Magnetization curves of an Ising model on the kagome bilayer, with J₁, J₁′, J₂, J₃ and J₄

The infinite kagome bilayer consists of the integer points (x, y, z) with z = 0 or 1, and x and y not both even, with metric R² = x² + xy + y² + z². Each site has a spin σ = ±1, and H = Σ J σᵢσⱼ, counting each pair once, with couplings labelled by symmetry class.

class | R² | example | pairs per site
1 | 1 | (1,0,0) to (0,1,0), Δz = 0 | 2
1′ | 1 | (1,0,0) to (1,0,1), Δz = ±1 | 1/2
2 | 2 | (0,1,0) to (1,0,1) | 2
3 | 3 | (−1,0,0) to (0,1,0) | 2
4 | 4 | (−1,0,0) to (0,1,1), Δz = ±1 | 2

Bound the least energy per site E₀ at each magnetization M from 0 to 1, for (J₁, J₁′, J₂, J₃, J₄) = (6, 3, −1, 1, 1), (4, −1, 2, −1, 1) and (12, 3, 11, 6, 10).

With spatial averages M = ⟨σ⟩ and C = ⟨σᵢσⱼ⟩, the energy per site is E = 2J₁C₁ + (1/2)J₁′C₁′ + 2J₂C₂ + 2J₃C₃ + 2J₄C₄. An inequality that holds in every state of a small cluster can be averaged over all the cluster's symmetry images. That makes it a linear constraint on these moments in any configuration, periodic or not. Below, a, b, c, … are the values on a cluster's sites, in order, and brackets give the classes of their pairs. Coexisting domains of two structures attain the chord between their points (M, E). Kanamori's method proves a chord to be E₀ by writing E minus the chord as a sum of nonnegative terms.

For (6, 3, −1, 1, 1), E = 12C₁ + (3/2)C₁′ − 2C₂ + 2C₃ + 2C₄. A search of periodic cells suggests these structures, with moments (M, C₁, C₁′, C₂, C₃, C₄):
I: σ = −1 only where x + y + z ≡ 1 mod 2 (6-site cell); (0, −1/3, −1, 1/3, −1/3, 1/3); E = −37/6
II: σ = −1 only at (0,1,0), (1,0,1), with periods (2,0,0), (0,2,0) (6-site cell); (1/3, −1/3, −1/3, 1/3, −1/3, 1/3); E = −31/6
III: σ = −1 only at (0,1,0), (1,1,1), with periods (2,0,0), (−2,4,0) (12-site cell); (2/3, 1/3, 1/3, 2/3, 1/3, 1/3); E = 9/2
IV: σ = +1 everywhere; (1, 1, 1, 1, 1, 1); E = 31/2

On the pair a (1,0,0), b (1,0,1) [in class 1′], L₁ = ⟨(1−a)(1−b)⟩ = 1 − 2M + C₁′ ≥ 0.
On the triangle a (1,0,0), b (0,1,0), c (1,1,1) [ab in class 1; ac, bc in 2], ⟨(a+b−c)²⟩ = 3 + 2C₁ − 4C₂ ≥ 1, as the sum is odd, so L₂ = 1 + C₁ − 2C₂ ≥ 0.
On (1,0,0), (0,1,0), (1,1,0) [all pairs in class 1], (a+b+c)² ≥ 1 gives L₃ = 1 + 3C₁ ≥ 0.
On a (1,−1,0), b (−1,0,0), c (0,1,0), d (1,−1,1), e (−1,0,1), f (0,1,1) [ad, be, cf in 1′; ab, ac, bc, de, df, ef in 3; ae, af, bd, bf, cd, ce in 4], ⟨(a+b+c+d+e+f−1)²⟩ = 7 − 12M + 6C₁′ + 12C₃ + 12C₄ ≥ 1, so L₄ = 1 − 2M + C₁′ + 2C₃ + 2C₄ ≥ 0.
Chord I–II is exact, as E − (3M − 37/6) = (1/2)L₁ + L₂ + (11/3)L₃ + L₄ ≥ 0.
On (1,0,0), (0,1,0) [in class 1], L₅ = ⟨(1−a)(1−b)⟩ = 1 − 2M + C₁ ≥ 0.
On the sites of L₄, ⟨(a+b+c+d+e+f−3)²⟩ = 15 − 36M + 6C₁′ + 12C₃ + 12C₄ ≥ 1, so L₆ = 7 − 18M + 3C₁′ + 6C₃ + 6C₄ ≥ 0.
Chord II–III is exact, as E − (29M − 89/6) = (1/2)L₁ + L₂ + 11L₅ + (1/3)L₆ ≥ 0.
On (−1,0,0), (0,1,1) [in class 4], L₇ = ⟨(1−a)(1−b)⟩ = 1 − 2M + C₄ ≥ 0.
On (−1,0,0), (0,1,0) [in class 3], L₈ = ⟨(1−a)(1−b)⟩ = 1 − 2M + C₃ ≥ 0.
Chord III–IV is exact, as E − (33M − 35/2) = (3/2)L₁ + L₂ + 11L₅ + 2L₇ + 2L₈ ≥ 0.

So in a field, with energy E − hM, M = 0 for 0 < h < 3, M = 1/3 for 3 < h < 29, M = 2/3 for 29 < h < 33 and M = 1 for h > 33. A linear program at fixed M also bounds E₀, starting from the range that the one-site moment leaves each term alone (Fréchet's inequalities). The table gives its bound at the M of I, II and III as larger clusters are admitted, and the worst gap there, relative to the 62/9 by which II beats a random arrangement with the same M, which has E = 31/18.

M | 0 | 1/3 | 2/3 | gap
each term alone (Fréchet) | −39/2 | −47/6 | 23/6 | 194%
plus L on ≤ 3 sites | −61/6 | −13/2 | 9/2 | 58%
plus L on ≤ 6 sites | −37/6 | −31/6 | 9/2 | 0

For (4, −1, 2, −1, 1), E = 8C₁ − (1/2)C₁′ + 4C₂ − 2C₃ + 2C₄. The candidates are:
V: σ = −1 only where 2x − 2y + z ≡ 0, 1, 5 mod 6 (18-site cell); (0, −1/3, 1/3, −1/3, 1, 1/3); E = −11/2
VI: σ = −1 only where x ≡ 0 mod 2 (6-site cell); (1/3, −1/3, 1, −1/3, −1/3, −1/3); E = −9/2
VII: σ = −1 only where 2x − 2y + z ≡ 1 mod 6 (18-site cell); (2/3, 1/3, 1/3, 1/3, 1, 1/3); E = 5/2
IV: M = 1, E = 23/2

On (0,−1,0), (1,0,0), (1,0,1) [bc in 1′; ab in 3; ac in 4], (a−b+c)² ≥ 1 gives L₉ = 1 − C₁′ − C₃ + C₄ ≥ 0.
On the sites of L₂, (a+b+c)² ≥ 1 gives L₁₀ = 1 + C₁ + 2C₂ ≥ 0.
On a (1,0,0), b (0,1,0), c (1,1,0), d (1,0,1), e (0,1,1), f (1,1,1) [ab, ac, bc, de, df, ef in 1; ad, be, cf in 1′; ae, af, bd, bf, cd, ce in 2], ⟨(a+b+c+d+e+f−1)²⟩ = 7 − 12M + 12C₁ + 6C₁′ + 12C₂ ≥ 1, so L₁₁ = 1 − 2M + 2C₁ + C₁′ + 2C₂ ≥ 0.
Chord V–VI is exact, as E − (3M − 11/2) = (3/2)L₃ + 2L₉ + (1/2)L₁₀ + (3/2)L₁₁ ≥ 0.
On (0,1,0), (1,0,1) [in class 2], L₁₂ = ⟨(1−a)(1−b)⟩ = 1 − 2M + C₂ ≥ 0.
On the sites of L₁₁, ⟨(a+b+c+d+e+f−3)²⟩ = 15 − 36M + 12C₁ + 6C₁′ + 12C₂ ≥ 1, so L₁₃ = 7 − 18M + 6C₁ + 3C₁′ + 6C₂ ≥ 0.
Chord VI–VII is exact, as E − (21M − 23/2) = 5L₅ + 2L₉ + L₁₂ + (1/2)L₁₃ ≥ 0.
Chord VII–IV is exact, as E − (27M − 31/2) = 8L₅ + (3/2)L₇ + (1/2)L₉ + 4L₁₂ + (3/2)(1 − C₃) ≥ 0.
So M = 0 for 0 < h < 3, M = 1/3 for 3 < h < 21, M = 2/3 for 21 < h < 27 and M = 1 for h > 27. At M = 1/3 the linear program's bound, with Fréchet's inequalities always kept, drops from −9/2 to −43/6 without L₉. No other single L matters there.

For (12, 3, 11, 6, 10), E = 24C₁ + (3/2)C₁′ + 22C₂ + 12C₃ + 20C₄. The candidates are:
VIII: σ = −1 only at (1,0,0), (1,0,1), (1,1,1), with periods (2,0,0), (0,2,0) (6-site cell); (0, −1/3, 1/3, −1/3, −1/3, −1/3); E = −51/2
VI: M = 1/3, E = −49/2
IX: σ = −1 only where 2x + z ≡ 0 mod 4 (6-site cell); (2/3, 1/3, 1/3, 1/3, 1/3, 1/3); E = 53/2
IV: M = 1, E = 159/2

On (−1,0,0), (0,1,0), (1,−1,1) [ab in 3; ac, bc in 4], (a+b+c)² ≥ 1 gives L₁₄ = 1 + C₃ + 2C₄ ≥ 0.
On (1,−1,0), (−1,0,0), (0,1,0) [all pairs in class 3], (a+b+c)² ≥ 1 gives L₁₅ = 1 + 3C₃ ≥ 0.
Chord VIII–VI is exact, as E − (3M − 51/2) = (13/3)L₃ + (3/2)L₄ + 11L₁₀ + (17/2)L₁₄ + (1/6)L₁₅ ≥ 0.
Chord VI–IX is exact, as E − (153M − 151/2) = 24L₅ + (1/2)L₆ + 17L₇ + 9L₈ + 22L₁₂ ≥ 0.
Chord IX–IV is exact, as E − (159M − 159/2) = (3/2)L₁ + 24L₅ + 20L₇ + 12L₈ + 22L₁₂ ≥ 0.
So M = 0 for 0 < h < 3, M = 1/3 for 3 < h < 153, M = 2/3 for 153 < h < 159 and M = 1 for h > 159.

The searches whose results were kept took 0.04 s, with candidate clusters and inequalities already listed.